Glauber dynamics of the Ising model with mixed couplings on the martini lattice

Every site of the martini lattice, a honeycomb with every second site replaced by a triangle (each triangle site has 2 triangle bonds and 1 linking bond; each lone site has 3 linking bonds) has a spin + or −. A configuration's weight has a factor 1/4 per triangle bond with equal spins and 4/3 per linking bond with equal spins. At rate 1 each site is redrawn given the rest. Bound the generator's least nonzero decay rate Δ, for all large periodic systems whose sides are multiples of 6 cells.

All bounds and ranges are rounded outwards (lower limits down, upper ones up). The percentage width comes from the printed bounds.

Dobrushin's bound. A one-site difference between two coupled copies heals at rate 1. It spreads to a neighbour no faster than its influence, the total variation by which it changes that neighbour's law. So Δ ≥ 1 − Σ influence. Throughout, outside neighbours are treated as independent, even if shared or adjacent, which only adds cases. A site's law, as one neighbour (the partner) changes, with one row for each value of its odds:
other neighbours | odds +:− without the partner | P(+) if the partner is +, − | influence
triangle site, triangle bond:
triangle +, linking + | 1:3 | 1/13, 4/7 | 45/91
triangle +, linking − | 3:16 | 3/67, 3/7 | 180/469
triangle −, linking + | 16:3 | 4/7, 64/67 | 180/469
triangle −, linking − | 3:1 | 3/7, 12/13 | 45/91
triangle site, linking bond:
triangle ++ | 1:16 | 1/13, 3/67 | 28/871
triangle +− | 1:1 | 4/7, 3/7 | 1/7
triangle −− | 16:1 | 64/67, 12/13 | 28/871
lone site, linking bond:
linking ++ | 16:9 | 64/91, 4/7 | 12/91
linking +− | 1:1 | 4/7, 3/7 | 1/7
linking −− | 9:16 | 3/7, 27/91 | 12/91
Here weighting triangle and lone sites 7:3 multiplies each term by the neighbour's weight over the site's, and 1 − max(2·45/91 + (3/7)·1/7, 7·1/7) is about −0.050, so it fails.

Pairs. Minus the generator is a sum H of projectors hₓ = 1 − (conditional average over site x), which commute unless adjacent, so H² ≥ H + Σ{h,h′} over bonds. Also {h,h′} ≥ −c(th + h′/t) for any t > 0, with c the two sites' maximal correlation given the rest. The largest distinct values:
bond | their odds without each other | joint weights | c²
triangle | 1:3, 1:3 | [[1,12], [12,9]] | 135²/(13·21·13·21) = 2025/8281
linking | 1:1, 1:1 | [[4,3], [3,4]] | 7²/(7·7·7·7) = 1/49
So the largest c on each bond equals the largest influence, and this gains nothing on Dobrushin.

The coefficient of h may depend on the other sites, which h leaves alone. An exact check shows {h,h′} + ah + a′h′ ≥ 0 with these a, listed by the site's odds without its partner, for partner +, −:
triangle site, triangle bond: 1:3 → 0.495, 0.495; 3:16 → 0.385, 0.384; 16:3 → 0.384, 0.385; 3:1 → 0.495, 0.495
lone site, linking bond: 16:9 → 0.314, 0.29; 1:1 → 0.326, 0.326; 9:16 → 0.29, 0.314
triangle site, linking bond: 1:16 → −0.048, 0.172; 1:1 → 0.063, 0.063; 16:1 → 0.172, −0.048
Over its bonds, a site's a add up, for example, to 2·0.495 − 0.048 = 0.942 amid triangle ++, linking + (triangle); 0.495 + 0.384 + 0.063 = 0.942 amid triangle +−, linking + (triangle); 2·0.385 + 0.172 = 0.942 amid triangle ++, linking − (triangle); 0.384 + 0.495 + 0.063 = 0.942 amid triangle +−, linking − (triangle); 2·0.495 − 0.048 = 0.942 amid triangle −−, linking − (triangle); 0.29 + 2·0.326 = 0.942 amid linking ++− (lone); 2·0.326 + 0.29 = 0.942 amid linking +−− (lone). The largest possible sum is 0.942, so Δ ≥ 0.058.

Clusters. A semidefinite program shares the products in H² among the bonds and the connected sets of k sites, so that each set's Σb{h,h′} + Σah is ≥ 0 for every boundary. Then Δ ≥ 1 − Σa, summed over the sets that contain a site.
k | shapes | boundary cases | Δ ≥ (each a constant) | Δ ≥ (each a depends on the neighbours) | unknowns in the latter | seconds
2 | 2 | 19 | fails (≈ −0.047) | 0.0591 | 20 | 0.02
3 | 3 | 59 | 0.460 | 0.468 | 66 | 0.09
4 | 4 | 107 | 0.472 | 0.4768 | 110 | 0.6
5 | 5 | 241 | 0.4767 | 0.4779 | 190 | 10
Without the positive products of non-neighbours, k = 5 gives 0.470.

Upper bound. Δ ≤ ⟨H²⟩/⟨H⟩ for any test function. Take Σεₓuₓ, with u = 1, −1 on +, − and ε having phases in multiples of π/3 whose differences have mean cosine −1/2 on triangle bonds and 1 on linking bonds (averaging over the pattern's symmetric images gives every such bond that mean), of size 3:2 on triangle and lone sites. With dₓ = hₓuₓ, the ratio is 1 + 2Σ_bonds Re(ε*ε′)⟨dd′⟩/Σ_sites |ε|²⟨d²⟩. Each average lies between its extremes over all boundary conditions of a surrounding patch:
patch | ⟨d²⟩ triangle | ⟨d²⟩ lone | ⟨dd′⟩ triangle | ⟨dd′⟩ linking | Δ ≤
6 sites (0.01 s) | 0.712 to 0.72 | 0.906 to 0.971 | 0.308 to 0.312 | −0.103 to −0.093 | 0.500
10 sites (0.02 s) | 0.714 to 0.717 | 0.94 to 0.942 | 0.3098 to 0.3107 | −0.0987 to −0.0978 | 0.4861
14 sites (0.03 s) | 0.715 to 0.717 | 0.9409 to 0.9413 | 0.3098 to 0.3103 | −0.0984 to −0.0981 | 0.4856
20 sites (0.6 s) | 0.7161 to 0.7163 | 0.94109 to 0.94117 | 0.31004 to 0.31011 | −0.0984 to −0.0982 | 0.4847
Per cell, the last is 1 + (−27·0.31004 − 36·0.0982)/(27·0.7163 + 4·0.94117). So 0.4779 ≤ Δ ≤ 0.4847, a width of 1.4% of the upper bound.